A spin-5 Bose gas with collision energies 0, 4, 9, 0, 0, 5: bounds for all particle numbers

N bosons of spin f = 5 share one spatial mode, so each has 11 states. With n_F the number of pairs of total spin F = 0, 2, 4, 6, 8, 10,
H = 4 n₂ + 9 n₄ + 5 n₁₀.
Bound the ground-state energy E_N for every N, and the energy per pair e = lim 2E_N/N².

Bounds are rounded outwards (lower ones down, upper ones up), and the certificate's constant and x_F terms down. Gaps and percentages come from the printed numbers, and pair fractions are rounded to sum to 1.

The energy per pair is linear in the fractions x_F of pairs with each F, and any condensate bounds it from above. In one Zeeman state the x_F are squared Clebsch–Gordan coefficients, and the energies are about 5 for |5⟩, 2.632 for |4⟩, 2.090 for |3⟩, 4.060 for |2⟩, 3.708 for |1⟩ and 3.318 for |0⟩. The lowest has x = (0, 0, 0, 28/85, 24/95, 135/323). Among all superpositions of two Zeeman states, the following have the two lowest interior minima. The state √p |4⟩ + √(1 − p) |−3⟩ has at most (50/19) p² + (675/323) (1 − p)² + 2.7949 p(1 − p), which is at most 1.841 at p = 0.359. The state √p |3⟩ + √(1 − p) |−1⟩ has at most (675/323) p² + 3.7085 (1 − p)² + 3.5890 p(1 − p), which is at most 2.051 at p = 0.866. Varying all 11 amplitudes gives e ≤ 1.810, with x ≈ (0.00024, 0.16373, 0.00042, 0.32988, 0.27560, 0.23013).

For k = 1, …, 10, the rank-k multipole's square, N + 2 Σ R_k(F) n_F with the 6j symbol R_k(F) = 11{5 5 F; 5 5 k}, isn't negative. So G_k = Σ R_k(F) x_F ≥ −1/(N − 1), which tends to 0. Minimizing over the x_F under such conditions bounds e from below. Start from e ≥ 0 at x₀ = 1, and each time impose the violated one that gains most. Only the closest runners-up are named, and bounds come from the unrounded minima.
1. G₁ = (−30 x₀ − 27 x₂ − 20 x₄ − 9 x₆ + 6 x₈ + 25 x₁₀)/30 is −1 there. Imposing G₁ ≥ 0 gains nothing, but moves the minimum to x₆ = 2/5 and x₈ = 3/5.
2. G₂ = (390 x₀ + 277 x₂ + 60 x₄ − 149 x₆ − 174 x₈ + 225 x₁₀)/390 is −0.421 there. Imposing G₂ ≥ 0 gives e ≥ 0.574, at x₀ = 5/22, x₈ = 25/38 and x₁₀ = 24/209. In its place, G₃ (which was −0.051) would give 0.162.
3. G₉ = (−16796 x₀ + 1938 x₂ + 7752 x₄ + 2109 x₆ + 134 x₈ + x₁₀)/16796 is −0.222 there. Imposing G₉ ≥ 0 gives e ≥ 1.466, at x₀ ≈ 0.075, x₆ ≈ 0.592, x₈ ≈ 0.040 and x₁₀ ≈ 0.293. In its place, G₃ (which was −0.41) would give 1.144.
4. G₅ = (−156 x₀ + 22 x₂ + 40 x₄ − 59 x₆ + 66 x₈ + 9 x₁₀)/156 is −0.265 there. Imposing G₅ ≥ 0 gives e ≥ 1.527, at x₀ ≈ 0.053, x₂ ≈ 0.113, x₆ ≈ 0.296, x₈ ≈ 0.323 and x₁₀ ≈ 0.215.
5. G₃ = (−2730 x₀ − 1232 x₂ + 805 x₄ + 1036 x₆ − 924 x₈ + 900 x₁₀)/2730 is −0.030 there. Imposing G₃ ≥ 0 gives e ≥ 1.599, at x₀ ≈ 0.049, x₂ ≈ 0.085, x₆ ≈ 0.296, x₈ ≈ 0.318 and x₁₀ ≈ 0.252.
All 10 now hold. As Σ x_F = 1,
4 x₂ + 9 x₄ + 5 x₁₀ ≥ 1.5989 + 4.256 G₂ + 0.8265 G₉ + 2.62 G₅ + 2.409 G₃ + 4.9827 x₄,
so for every N, 1.5989 N(N − 1) − 10.1115 N ≤ 2E_N ≤ 1.810 N(N − 1). This certificate is rounded. The unrounded one, which isn't printed, proves the stronger 1.599.

Unrounded, the best condensate has, for k ≤ 8, G₁ ≈ 6.1×10⁻⁵, G₂ ≈ 0.00036, G₃ ≈ 0.034, G₄ ≈ 0.15, G₅ ≈ 0.028, G₆ ≈ 0.0059, G₇ ≈ 0.25, G₈ ≈ 0.055. With its energy rounded up to 1.810, the excess of 0.2111 over 1.5989 comes from the certificate's terms (multiplier times value in the unrounded state), led by 2.409·0.0338 for G₃ (39%), 2.62·0.0281 for G₅ (35%) and 0.8265·0.0625 for G₉ (24%).

Any q of the bosons have at least the q-particle ground energy, so that energy per pair also bounds e. It can be taken for the plain H, or after subtracting the best multiples of the G_k.
q | levels | e ≥, plain | e ≥, with G_k | gap | time
2 | 6 | 0.000 | 1.599 | 16% | 1 ms
3 | 18 | 0.359 | 1.655 | 12% | 0.2 s
4 | 55 | 0.824 | 1.655 | 12% | 0.2 s
6 | 338 | 1.078 | 1.693 | 8.9% | 2 s
Gaps are shares of 103/33 − 1.810, the gain over the mean pair energy. So 1.693 ≤ e ≤ 1.810, with the lower bound from the row q = 6, whose own certificate isn't printed. With the energy capped at that upper bound, the linear program proves that the optimal condensate has x₀ ≤ 0.064 and a spin per boson, √(30 G₁), of at most 2.66.

At finite N, the bounds on E_N are:
N | ≥ (same certificate) | ≥ (linear program at this N) | ≤ (diagonalization) | ≤ (condensate)
5 | −9.3 | 0.0 | 10.6 | 18.1
6 | −6.4 | 0.0 | 16.2 | 27.2
8 | 4.3 | 7.0 | 40.0 | 50.7
9 | 12.0 | 13.0 | 53.6 | 65.2
12 | 44.8 | 45.0 | 103.4 | 119.5